Ternary alloy on the ruby lattice: how to share the energy among clusters

The infinite ruby lattice has sites (−1,−1), (2,−1), (1,1), (3,1), (−1,2), (1,3), repeated with periods (5,0) and (0,5), with metric R² = x² + xy + y². Each site holds an atom X, Y or Z. An X or Y has the energy −μ, and a pair of them has V, labelled by its symmetry class and species. Z has no energy.

class | R² | example | pairs per site
1 | 3 | (2,−1) to (1,1) | 1
2 | 4 | (1,1) to (3,1) | 1

Bound the ground-state energy per site, E₀, for (V₁_XX, V₁_YY, V₁_XY, V₂_XX, V₂_YY, V₂_XY, μ_X, μ_Y) = (4, 3, −1, 3, −2, 1, 1, 4), (10, 4, 9, 2, 7, −8, 2, 7) and (3, 1, 1, 1, 3, 1, 3, 3).

With θ and P the fractions of sites and of ordered pairs that hold those species, the energy per site is E = V₁_XX P₁_XX + V₁_YY P₁_YY + 2V₁_XY P₁_XY + V₂_XX P₂_XX + V₂_YY P₂_YY + 2V₂_XY P₂_XY − μ_X θ_X − μ_Y θ_Y. If a cluster's energy ε averages to E over its symmetry images, then E₀ ≥ min ε. Equal shares divide each coefficient by the number of such terms in the cluster. Optimized shares, from a linear program, move weight between terms that are congruent under the lattice's symmetries. Consistent marginals also allow differences of congruent products that are not in H, which average to zero too. Every bound is checked exactly on all states. The clusters need not be nested, and a site's letter also stands for its value.

sites | cluster | terms in θ_X, θ_Y, P₁_XX, P₁_YY, P₁_XY, P₂_XX, P₂_YY, P₂_XY | states up to symmetry
4 | a (2,−1), b (4,−1), c (1,1), d (3,1) | 4, 4, 2, 2, 4, 2, 2, 4 | 27
6 | a (1,1), b (3,1), c (4,2), d (1,3), e (2,4), f (4,4) | 6, 6, 2, 2, 4, 6, 6, 12 | 216
7 | a (2,−1), b (4,−1), c (1,1), d (3,1), e (−1,2), f (1,3), g (−1,4) | 7, 7, 4, 4, 8, 5, 5, 10 | 1134

The 4-site cluster can be checked by hand. The table below lists its states up to symmetry, with their sums of the terms in θ_X, θ_Y, P₁_XX, P₁_YY, P₁_XY, P₂_XX, P₂_YY, P₂_XY, and their energies.
For (4, 3, −1, 3, −2, 1, 1, 4), equal shares for (θ_X, θ_Y, P₁_XX, P₁_YY, P₁_XY, P₂_XX, P₂_YY, P₂_XY) are (−1/4, −1, 2, 3/2, −1/2, 3/2, −1, 1/2), which gives ε₁ ≥ −15/4.
For (10, 4, 9, 2, 7, −8, 2, 7), equal shares are (−1/2, −7/4, 5, 2, 9/2, 1, 7/2, −4), which gives ε₂ ≥ −25/4.
For (3, 1, 1, 1, 3, 1, 3, 3), equal shares are (−3/4, −3/4, 3/2, 1/2, 1/2, 1/2, 3/2, 1/2), which gives ε₃ ≥ −3/2.

abcd | sums of its terms | 4ε₁ | 4ε₂ | 4ε₃
ZZZZ | 0, 0, 0, 0, 0, 0, 0, 0 | 0 | 0 | 0
ZZZX | 1, 0, 0, 0, 0, 0, 0, 0 | −1 | −2 | −3
ZZZY | 0, 1, 0, 0, 0, 0, 0, 0 | −4 | −7 | −3
ZZXX | 2, 0, 0, 0, 0, 1, 0, 0 | 4 | 0 | −4
ZZXY | 1, 1, 0, 0, 0, 0, 0, 1 | −3 | −25 | −4
ZZYY | 0, 2, 0, 0, 0, 0, 1, 0 | −12 | 0 | 0
ZXZX | 2, 0, 1, 0, 0, 0, 0, 0 | 6 | 16 | 0
ZXZY | 1, 1, 0, 0, 1, 0, 0, 0 | −7 | 9 | −4
ZXXZ | 2, 0, 0, 0, 0, 0, 0, 0 | −2 | −4 | −6
ZXXX | 3, 0, 1, 0, 0, 1, 0, 0 | 11 | 18 | −1
ZXXY | 2, 1, 0, 0, 1, 0, 0, 1 | −6 | −9 | −5
ZXYZ | 1, 1, 0, 0, 0, 0, 0, 0 | −5 | −9 | −6
ZXYX | 2, 1, 1, 0, 0, 0, 0, 1 | 4 | −7 | −1
ZXYY | 1, 2, 0, 0, 1, 0, 1, 0 | −15 | 16 | −1
ZYZY | 0, 2, 0, 1, 0, 0, 0, 0 | −2 | −6 | −4
ZYXX | 2, 1, 0, 0, 1, 1, 0, 0 | −2 | 11 | −5
ZYXY | 1, 2, 0, 1, 0, 0, 0, 1 | −1 | −24 | −5
ZYYZ | 0, 2, 0, 0, 0, 0, 0, 0 | −8 | −14 | −6
ZYYX | 1, 2, 0, 0, 1, 0, 0, 1 | −9 | −14 | −5
ZYYY | 0, 3, 0, 1, 0, 0, 1, 0 | −10 | 1 | −1
XXXX | 4, 0, 2, 0, 0, 2, 0, 0 | 24 | 40 | 4
XXXY | 3, 1, 1, 0, 1, 1, 0, 1 | 7 | 13 | 0
XXYY | 2, 2, 0, 0, 2, 1, 1, 0 | −12 | 36 | 0
XYXY | 2, 2, 1, 1, 0, 0, 0, 2 | 8 | −22 | 0
XYYX | 2, 2, 0, 0, 2, 0, 0, 2 | −10 | −14 | −4
XYYY | 1, 3, 0, 1, 1, 0, 1, 1 | −11 | 1 | 0
YYYY | 0, 4, 0, 2, 0, 0, 2, 0 | −12 | 16 | 4

For (4, 3, −1, 3, −2, 1, 1, 4), take species Z where x ≡ 3 mod 5; species X for 1; otherwise species Y (6-site cell). Its moments (θ_X, θ_Y, P₁_XX, P₁_YY, P₁_XY, P₂_XX, P₂_YY, P₂_XY) are (1/3, 1/2, 0, 0, 1/3, 1/6, 1/2, 0), so E₀ ≤ −7/2. The table gives a lowest state of each cluster under equal shares, and its lower bounds. Gaps, in brackets, are relative to the ordering energy (a uniformly random configuration’s energy minus this one’s), −7/9 + 7/2 = 49/18. Consistent marginals gain nothing over optimized shares on these clusters. An entry “same” repeats the bound to its left.

sites | lowest state | equal | optimized
4 | ZXYY | −15/4 (9.2%) | same
6 | YZYXYY | −25/6 (24%) | −7/2
7 | YYXZYZY | −261/70 (8.4%) | −7/2

So E₀ = −7/2. On 6 sites equal shares pick YZYXYY, which, averaged over the cluster's symmetries, gives ⟨bʸ⟩ = 1/2 but ⟨aʸ⟩ = 1 (aˣ is 1 if a holds X, and otherwise 0), although these are congruent.

For (10, 4, 9, 2, 7, −8, 2, 7), take species Y where 4x − y ≡ 1, 4, 7, 13 mod 15; species X for 2, 3, 6, 14; otherwise species Z (18-site cell). Its moments are (1/3, 1/3, 0, 1/3, 0, 0, 0, 1/6), so E₀ ≤ −13/3. Gaps, in brackets, are relative to the ordering energy, −2/9 + 13/3 = 37/9. Consistent marginals gain nothing over optimized shares on these clusters.

sites | lowest state | equal | optimized
4 | ZZXY | −25/4 (47%) | same
6 | XZXYZY | −17/3 (32%) | −13/3
7 | XYZZXZY | −202/35 (35%) | −13/3

So E₀ = −13/3.

For (3, 1, 1, 1, 3, 1, 3, 3), take species X where y ≡ 1, 4, 7, 8 mod 10; otherwise species Z (12-site cell). Its moments are (1/2, 0, 0, 0, 0, 1/6, 0, 0), so E₀ ≤ −4/3. Gaps, in brackets, are relative to the ordering energy, −2/3 + 4/3 = 2/3. Consistent marginals gain nothing over optimized shares on these clusters.

sites | lowest state | equal | optimized
4 | ZXXZ | −3/2 (25%) | same
6 | XZXXZX | −5/3 (50%) | −4/3
7 | XZZXXZX | −53/35 (27%) | −4/3

So E₀ = −4/3. On 6 sites equal shares pick XZXXZX, which gives ⟨bˣ⟩ = 1/2 but ⟨aˣ⟩ = 1.

The linear programs for the two largest clusters took 0.08 s on 6 sites and 0.5 s on 7 sites.